Rydberg blockade on a 17-site patch of the maple-leaf lattice, at detuning Δ = 1

17 atoms sit on a triangular grid of spacing 1 (dots are empty):
 .   1   2   3   .
   4   5   6   7
 8   9   .  10  11
  12  13  14  15
 .  16   .  17   .
A radius of 1.3 blockades 32 pairs. No such pair may be doubly excited. In units of half the Rabi frequency, H = −Σ σˣᵢ − Δk on the allowed configurations, where k counts excited atoms and Δ = 1. Bound the lowest energy E₀.

Bounds, including those on Hψ/ψ, ⟨k⟩ and the cliques' levels, are rounded outwards (lower ones down, upper ones up). Widths come from the printed bounds.

Keeping the blockade only inside the cliques {1,2,5}, {3,6,7}, {4,8,9}, {10,11}, {12,13,16}, {14,15,17} enlarges the space, which can only lower the energy. Each clique is then a superatom whose drive grows as √size, with lowest level −(1 + √(1 + 4×3))/2 > −2.303 and −(1 + √(1 + 4×2))/2 = −2, so E₀ ≥ −5×2.303 − 2 = −13.515.

Off-diagonal elements are ≤ 0, so E₀ ≥ min Hψ/ψ for any ψ > 0 (Barta). The N(k) configurations with k excitations leave at most F(k) atoms free to be excited. Take ψ = 0.8ᵏ. Then Hψ/ψ (last column) is lowest for an excited set that leaves the most free:
k | N | such a set | its free atoms | F | −k/0.8 − k − 0.8F ≥
0 | 1 | {} | {1…17} | 17 | −13.6
1 | 17 | {16} | {1…11,14,15,17} | 14 | −13.45
2 | 104 | {8,16} | {1,2,3,5,6,7,10,11,14,15,17} | 11 | −13.3
3 | 281 | {1,8,16} | {3,6,7,10,11,14,15,17} | 8 | −13.15
4 | 334 | {1,3,8,16} | {10,11,14,15,17} | 5 | −13
5 | 152 | {1,3,8,10,17} | {13,16} | 2 | −12.85
6 | 18 | {1,3,8,10,13,17} | {} | 0 | −13.5
So this ψ gives E₀ ≥ −13.60. From above, ψ = 0.8ᵏ weights the rows by N×0.64ᵏ ≈ 1, 10.9, 42.6, 73.7, 56.0, 16.3, 1.24. The unrounded weights give ⟨k⟩ ≥ 3.124, so E₀ ≤ −(1 + 2/0.8)⟨k⟩ ≤ −10.93.

Now let ψ be any function of k. Barta gives E₀ ≥ −13.09 if every ratio r(k) = ψ(k+1)/ψ(k) has F(k)r(k) ≤ 13.09 − k − k/r(k−1). Rounding each down:
  r(0) = 13.09/17 → 0.77
  r(1) = (13.09 − 1 − 1/0.77)/14 → 0.77
  r(2) = (13.09 − 2 − 2/0.77)/11 → 0.772
  r(3) = (13.09 − 3 − 3/0.772)/8 → 0.775
  r(4) = (13.09 − 4 − 4/0.775)/5 → 0.785
  r(5) = (13.09 − 5 − 5/0.785)/2 → 0.86
and finally 13.09 − 6 − 6/0.86 ≈ 0.11 ≥ 0. This is a tridiagonal eigenproblem with squared off-diagonals (k+1)F(k) = 17, 28, 33, 32, 25, 12. Rayleigh's upper bound replaces F(k) by its mean (k+1)N(k+1)/N(k), giving 17, 2²×104/17 ≈ 24.5, 3²×281/104 ≈ 24.3, 4²×334/281 ≈ 19.0, 5²×152/334 ≈ 11.4, 6²×18/152 ≈ 4.26.

Or each excited atom brings its own factor:
atoms | neighbours | factor | true occupation ≈
16, 17 | 16: {12,13} | 0.84 | 0.48
1, 3 | 1: {2,4,5} | 0.84 | 0.43
8, 11 | 8: {4,9,12} | 0.84 | 0.44
2 | 2: {1,3,5,6} | 0.61 | 0.04
4, 7 | 4: {1,5,8,9} | 0.61 | 0.04
12, 15 | 12: {8,9,13,16} | 0.61 | 0.03
13, 14 | 13: {9,12,14,16} | 0.84 | 0.14
5, 6 | 5: {1,2,4,6,9} | 0.84 | 0.13
9, 10 | 9: {4,5,8,12,13} | 0.84 | 0.13
Of the 907 configurations, none is worse than the first of these three:
  {2,4,7,12,15} excited, none free: −5 − 5/0.61 ≥ −13.197
  {3,5,8,10,16,17} excited, none free: −6 − 6/0.84 ≥ −13.143
  {1,6,9,11,14,16} excited, none free: −6 − 6/0.84 ≥ −13.143
So E₀ ≥ −13.197, against −13.60 with one factor.

Barta's and Rayleigh's bounds, each optimized separately, with parameters counted after symmetry and widths relative to the 5.5165 that driving provably gains below −6:
  ψ(k), from the two tridiagonal eigenvalues (6 parameters): [−13.0818, −10.9852], 38%
  a factor per excited atom (9 parameters): [−13.1455, −11.4564], 31%
  × a function of k (14 parameters): [−12.6483, −11.4649], 21%
  × a factor per free atom (22 parameters, 0.1 s): [−11.8038, −11.5106], 5.3%
  × pair factors at distance 2 in the blockade graph (36 parameters, 0.2 s): [−11.6555, −11.5128], 2.6%
  eigenvector (all 907 configurations): [−11.5166, −11.5165]

Elsewhere ψ(k) gives [−3.66, −3.44] at Δ = −4, [−9.82, −8.30] at Δ = 0, [−17.14, −14.75] at Δ = 2 and [−120.61, −120.21] at Δ = 20. For large Δ the ends approach −6Δ − 12/Δ and −6Δ − 4.26/Δ.